Effective mass along ∇x from the ground state's density, in a face-centred cubic lattice with space group F23

In the infinite continuum, H = −∇² + (∇²√ρ)/√ρ has ground state √ρ, where

ρ = 1 + 0.4 C₁ − 0.15 C₂ + 0.08 C₃
C₁ = cos x cos y cos z
C₂ = sin x sin y sin z
C₃ = cos(4x + 2z) + cos(4x − 2z) + cyclic

For small k along ∇x the lowest band is φ|k|². Bound φ = m/m*, which is also a mean-field condensate's superfluid fraction at this density. “+ cyclic” adds the two images, under x → y → z → x, of all the terms before it in its sum.

Bounds are rounded outwards (lower ones down, upper ones up). Percentages come from the printed numbers.

For periodic u, the state √ρ exp(iκ(x + u)) has energy κ²J, where J = ⟨ρ|∇(x + u)|²⟩ is a mean over the cell. The best u is exact to order κ², so φ = min J. Subdividing the cell proves 0.36 ≤ ρ ≤ 1.89, so φ ≥ 0.36. By Cauchy–Schwarz, any conserved current also gives a lower bound. A uniform one gives φ ≥ 1/⟨1/ρ⟩ ≥ 0.95, and straight streamlines (Leggett) the mean of each line's harmonic mean, φ ≥ 0.95. At fixed x, ρ averages to 1, so no u(x) improves on φ ≤ 1.

Any u has a residual r = ∇·ρ∇(x + u), and correcting it would lower J by exactly ⟨r (−∇·ρ∇)⁻¹ r⟩. Replacing ρ there by its extremes puts the minimum between J − R/0.36 and J − R/1.89, where R = ⟨r (−∇²)⁻¹ r⟩. These 40 waves are needed, with −∇²f = tf:

wave | t | mean square
f₁ = cos x sin y sin z | 3 | 1/8
f₂ = sin x cos y cos z | 3 | 1/8
f₃ = sin 4x cos 2z | 20 | 1/4
f₄ = sin 2x cos 4y | 20 | 1/4
f₅ = sin 2x | 4 | 1/2
f₆ = sin 2x cos 2y | 8 | 1/4
f₇ = sin 2x cos 2z | 8 | 1/4
f₈ = sin 2y sin 2z | 8 | 1/4
f₉ = cos 3x sin y sin z | 11 | 1/8
f₁₀ = sin 3x cos y cos z | 11 | 1/8
f₁₁ = cos x sin 3y sin z | 11 | 1/8
f₁₂ = sin x cos 3y cos z | 11 | 1/8
f₁₃ = sin x cos y cos 3z | 11 | 1/8
f₁₄ = cos 2x sin 2y sin 2z | 12 | 1/8
f₁₅ = sin 2x cos 2y cos 2z | 12 | 1/8
f₁₆ = sin 4x | 16 | 1/2
f₁₇ = cos 3x sin 3y sin z | 19 | 1/8
f₁₈ = sin 3x cos 3y cos z | 19 | 1/8
f₁₉ = cos 3x sin y sin 3z | 19 | 1/8
f₂₀ = sin 3x cos y cos 3z | 19 | 1/8
f₂₁ = sin x cos 3y cos 3z | 19 | 1/8
f₂₂ = sin 4x cos 2y cos 2z | 24 | 1/8
f₂₃ = sin 2x cos 4y cos 2z | 24 | 1/8
f₂₄ = sin 2x cos 2y cos 4z | 24 | 1/8
f₂₅ = cos 5x sin y sin z | 27 | 1/8
f₂₆ = sin 5x cos y cos z | 27 | 1/8
f₂₇ = cos x sin 5y sin z | 27 | 1/8
f₂₈ = sin x cos 5y cos z | 27 | 1/8
f₂₉ = sin x cos y cos 5z | 27 | 1/8
f₃₀ = cos 5x sin y sin 3z | 35 | 1/8
f₃₁ = sin 5x cos y cos 3z | 35 | 1/8
f₃₂ = cos 3x sin 5y sin z | 35 | 1/8
f₃₃ = sin 3x cos 5y cos z | 35 | 1/8
f₃₄ = sin x cos 3y cos 5z | 35 | 1/8
f₃₅ = sin 6x cos 4y cos 2z | 56 | 1/8
f₃₆ = sin 4x cos 2y cos 6z | 56 | 1/8
f₃₇ = sin 2x cos 6y cos 4z | 56 | 1/8
f₃₈ = sin 8x | 64 | 1/2
f₃₉ = sin 8x cos 4z | 80 | 1/4
f₄₀ = sin 4x cos 8y | 80 | 1/4

∇x·∇C₁ = −f₂, ∇x·∇C₂ = f₁ and ∇x·∇C₃ = −8 f₃ − 4 f₄. So u = 0 has r = −0.15 f₁ − 0.4 f₂ − 0.64 f₃ − 0.32 f₄ and R = 0.15²×(1/8)/3 + 0.4²×(1/8)/3 + 0.64²×(1/4)/20 + 0.32²×(1/4)/20 ≈ 0.01400, giving 0.961 ≤ φ ≤ 0.993. Next vary u in f₂, f₃ and f₄.

−∇·(C₁∇f₂) = (1/4) f₅ + (1/2) f₆ + (1/2) f₇ + (3/4) f₁₅
−∇·(C₂∇f₂) = (1/2) f₈ − (3/4) f₁₄
−∇·(C₃∇f₂) = (3/2) f₁₀ + (3/2) f₁₂ − (3/2) f₁₃ + (1/2) f₁₈ − (1/2) f₂₀ + (1/2) f₂₁ + (5/2) f₂₆ − (5/2) f₂₈ + (5/2) f₂₉ + (9/2) f₃₁ + (9/2) f₃₃ + (9/2) f₃₄
−∇·(C₁∇f₃) = (7/2) f₁₀ + (9/2) f₂₀ + (11/2) f₂₆ + (13/2) f₃₁
−∇·(C₂∇f₃) = −(7/2) f₉ + (9/2) f₁₉ + (11/2) f₂₅ − (13/2) f₃₀
−∇·(C₃∇f₃) = 12 f₂₂ + 12 f₂₃ + 28 f₃₅ + 28 f₃₆ + 16 f₃₈ + 20 f₃₉
−∇·(C₁∇f₄) = (7/2) f₁₂ + (9/2) f₁₈ + (11/2) f₂₈ + (13/2) f₃₃
−∇·(C₂∇f₄) = −(7/2) f₁₁ + (9/2) f₁₇ + (11/2) f₂₇ − (13/2) f₃₂
−∇·(C₃∇f₄) = 4 f₁₆ − 12 f₂₃ + 12 f₂₄ + 28 f₃₅ + 28 f₃₇ + 20 f₄₀

With coefficients c₂, c₃ and c₄, J = 1 + 0.1 c₂ + 0.32 c₃ + 0.16 c₄ + 0.375 c₂² + 5 c₃² + 5 c₄². Near its minimum, u = −0.13 f₂ − 0.03 f₃ − 0.02 f₄ has J ≈ 0.98704 and
r = −0.15 f₁ − 0.01 f₂ − 0.04 f₃ + 0.08 f₄ + 0.013 f₅ + 0.026 f₆ + 0.026 f₇ − 0.00975 f₈ + 0.01575 f₉ + 0.0576 f₁₀ + 0.0105 f₁₁ + 0.0436 f₁₂ − 0.0156 f₁₃ + 0.014625 f₁₄ + 0.039 f₁₅ + 0.0064 f₁₆ − 0.0135 f₁₇ + 0.0412 f₁₈ − 0.02025 f₁₉ + 0.0488 f₂₀ + 0.0052 f₂₁ + 0.0288 f₂₂ + 0.0096 f₂₃ + 0.0192 f₂₄ − 0.02475 f₂₅ + 0.092 f₂₆ − 0.0165 f₂₇ + 0.018 f₂₈ + 0.026 f₂₉ + 0.02925 f₃₀ + 0.1248 f₃₁ + 0.0195 f₃₂ + 0.0988 f₃₃ + 0.0468 f₃₄ + 0.112 f₃₅ + 0.0672 f₃₆ + 0.0448 f₃₇ + 0.0384 f₃₈ + 0.048 f₃₉ + 0.032 f₄₀.
Then R ≈ 0.00145 (its largest parts being 65% from f₁, 5.5% from f₄ and 3.8% from f₃₁), so 0.9830 ≤ φ ≤ 0.9863. The best u has the symmetry of ∇x·∇ρ, and all such waves up to a cutoff give:

symmetrized waves in u | J ≤ | φ ≥ | φ ≤ | width/(1 − φ) | time
27 with t ≤ 20 | 0.98582 | 0.98514 | 0.98570 | 3.9% | 1 ms
63 with t ≤ 36 | 0.98565 | 0.98543 | 0.98561 | 1.2% | 6 ms
150 with t ≤ 68 | 0.985581 | 0.985536 | 0.985572 | 0.25% | 3 ms
308 with t ≤ 108 | 0.9855640 | 0.9855610 | 0.9855634 | 0.017% | 15 ms

So 1.0146480 ≤ m*/m ≤ 1.0146506. Second order in ρ − 1 gives 1 − 0.01400, which is provably too high, by about 3.0% of 1 − φ.

Changing the modulation gives:

ρ | second order | certified φ
1 + 0.2 C₁ − 0.075 C₂ + 0.04 C₃ | 0.9965 | [0.9964, 0.9965]
1 − 0.15 C₂ + 0.08 C₃ | 0.9927 | [0.9925, 0.9926]
1 + 0.4 C₁ + 0.08 C₃ | 0.9869 | [0.9865, 0.9866]
1 + 0.4 C₁ − 0.15 C₂ | 0.9924 | [0.9922, 0.9923]